Grand potential of free fermions on the bilayer triangular lattice at T = 1/2

The infinite bilayer triangular lattice has sites A and B in each cell (r₁,r₂). The bonds are A–A(1,0), A–A(0,1), A–A(1,−1), A–B, B–B(1,0), B–B(0,1), B–B(1,−1) and their translates, where a bare letter means cell 0. Spinless fermions hop with the one-particle matrix h, whose elements are −1 on every bond, at zero chemical potential. With Boltzmann's constant 1, bound W = −T ln 2 − Ω, where Ω is the grand potential per site.

Bounds are rounded outwards (lower ones down, upper ones up), and the gaps between them come from the printed numbers.

Over h's eigenvalues ε, Ω = ⟨ε⟩/2 − T⟨ln 2cosh(ε/2T)⟩. So W is the mean of g(x) = (1/2) ln cosh(√x) over the spectrum of x = h². As a sum of T ln(1 + x/ν²) over Matsubara frequencies ν, g has derivatives of alternating sign. The largest absolute row sum of h is 7, so x ≤ 49.

Summing the squares in a row of hᵏ gives the diagonal of h²ᵏ.
h²: 7×1² = 7; h⁴: 7² + 18×2² + 6×1² = 127; h⁶: 19² + 6×18² + 12² + 24×6² + 18×3² + 6×1² = 3481; h⁸: 127² + 6×72² + 6×64² + 6×60² + 48² + 6×40² + 12×24² + 12×16² + 18×12² + 6×6² + 18×4² + 6×1² = 118399.

For k = 0, 1, …, the moments mₖ = ⟨xᵏ⟩ begin 1, 7, 127, 3481, 118399, 4502377, 181870129, 7615534759. The means of (49 − x)xᵏ begin 42, 216, 2742, 52170, 1299174, 38746344.

A Gauss, Radau or Lobatto rule replaces the spectrum by a few weighted nodes with the same moments up to order K, fixing none, one or both ends of x's range as nodes. The others are the roots of a polynomial that is orthogonal under the weight which vanishes at those ends. The rule integrates a Hermite interpolant of g, whose remainder has one sign, so rules with a node at 0 give lower bounds and the others upper bounds.
K = 1: Lobatto gives (6/7) g(0) + (1/7) g(49), so W ≥ 0.450.
   Gauss gives g(7), so W ≤ 0.979.
K = 2: Radau gives (78/127) g(0) + (49/127) g(127/7), so W ≥ 0.688.
   Radau gives (294/307) g(36/7) + (13/307) g(49) ≈ 0.759 + 0.134, so W ≤ 0.893.
K = 3: Lobatto gives 0.5099 g(0) + 0.4687 g(457/36) + 0.02144 g(49) ≈ 0 + 0.6727 + 0.0676, so W ≥ 0.740.
   Gauss, from the roots of 13x² − 432x + 1373, gives 0.8682 g(3.560) + 0.13176 g(29.671) ≈ 0.5280 + 0.3132, so W ≤ 0.842.
K = 4: Radau, from the roots of 1373x² − 64451x + 486552, gives 0.4311 g(0) + 0.5110 g(9.453) + 0.05788 g(37.49) ≈ 0 + 0.609 + 0.157, so W ≥ 0.766.
   Radau, from the roots of 1903x² − 44413x + 104171, gives 0.7807 g(2.645) + 0.205325 g(20.6931) + 0.014001 g(49) ≈ 0.3791 + 0.3959 + 0.0442, so W ≤ 0.820.
K = 5: Lobatto, from the roots of 104171x² − 3821429x + 23350728, gives 0.3854 g(0) + 0.5181 g(7.746) + 0.08688 g(28.94) + 0.009647 g(49) ≈ 0 + 0.542 + 0.204 + 0.030, so W ≥ 0.776.
   Gauss, from the roots of 34961x³ − 2026991x² + 25211640x − 40752864, gives 0.6820 g(1.896) + 0.28157 g(14.945) + 0.03643 g(41.14) ≈ 0.2542 + 0.4467 + 0.1042, so W ≤ 0.806.

Gaps are relative to the last row's midpoint, W ≈ 0.792, and some odd K are skipped.
K | W ≥ | W ≤ | gap/W
6 | 0.783 | 0.800 | 2.1%
7 | 0.7870 | 0.7962 | 1.2%
8 | 0.7893 | 0.7946 | 0.67%
10 | 0.7912 | 0.7930 | 0.23%
12 | 0.79177 | 0.79241 | 0.081%
14 | 0.79197 | 0.79221 | 0.030%
16 | 0.792048 | 0.792132 | 0.011%
18 | 0.792076 | 0.792107 | 0.0039%
20 | 0.792085 | 0.792097 | 0.0015%
These rules and 20 exact moments took 0.2 s. The high-temperature series begins 7/4 − 127/24 + 3481/90 − 2012783/5040 ≈ −364.2, with growing terms. Over a range of T, K = 8 gives:
T | W ≥ | W ≤
2 | 0.378510 | 0.378511
1 | 0.59542 | 0.59558
1/2 | 0.7893 | 0.7946
1/4 | 0.911 | 0.938
1/8 | 0.974 | 1.023

The derivatives of ½√x tanh(√x/2T) and of √x alternate too. At K = 20, the first gives the energy −1.03324 ≤ ⟨H − μN⟩ ≤ −1.03312 per site, hence for the entropy s = (⟨H − μN⟩ − Ω)/T, 0.21083 ≤ s ≤ 0.21111. The second gives −1.092 ≤ Ω ≤ −1.076 at T = 0.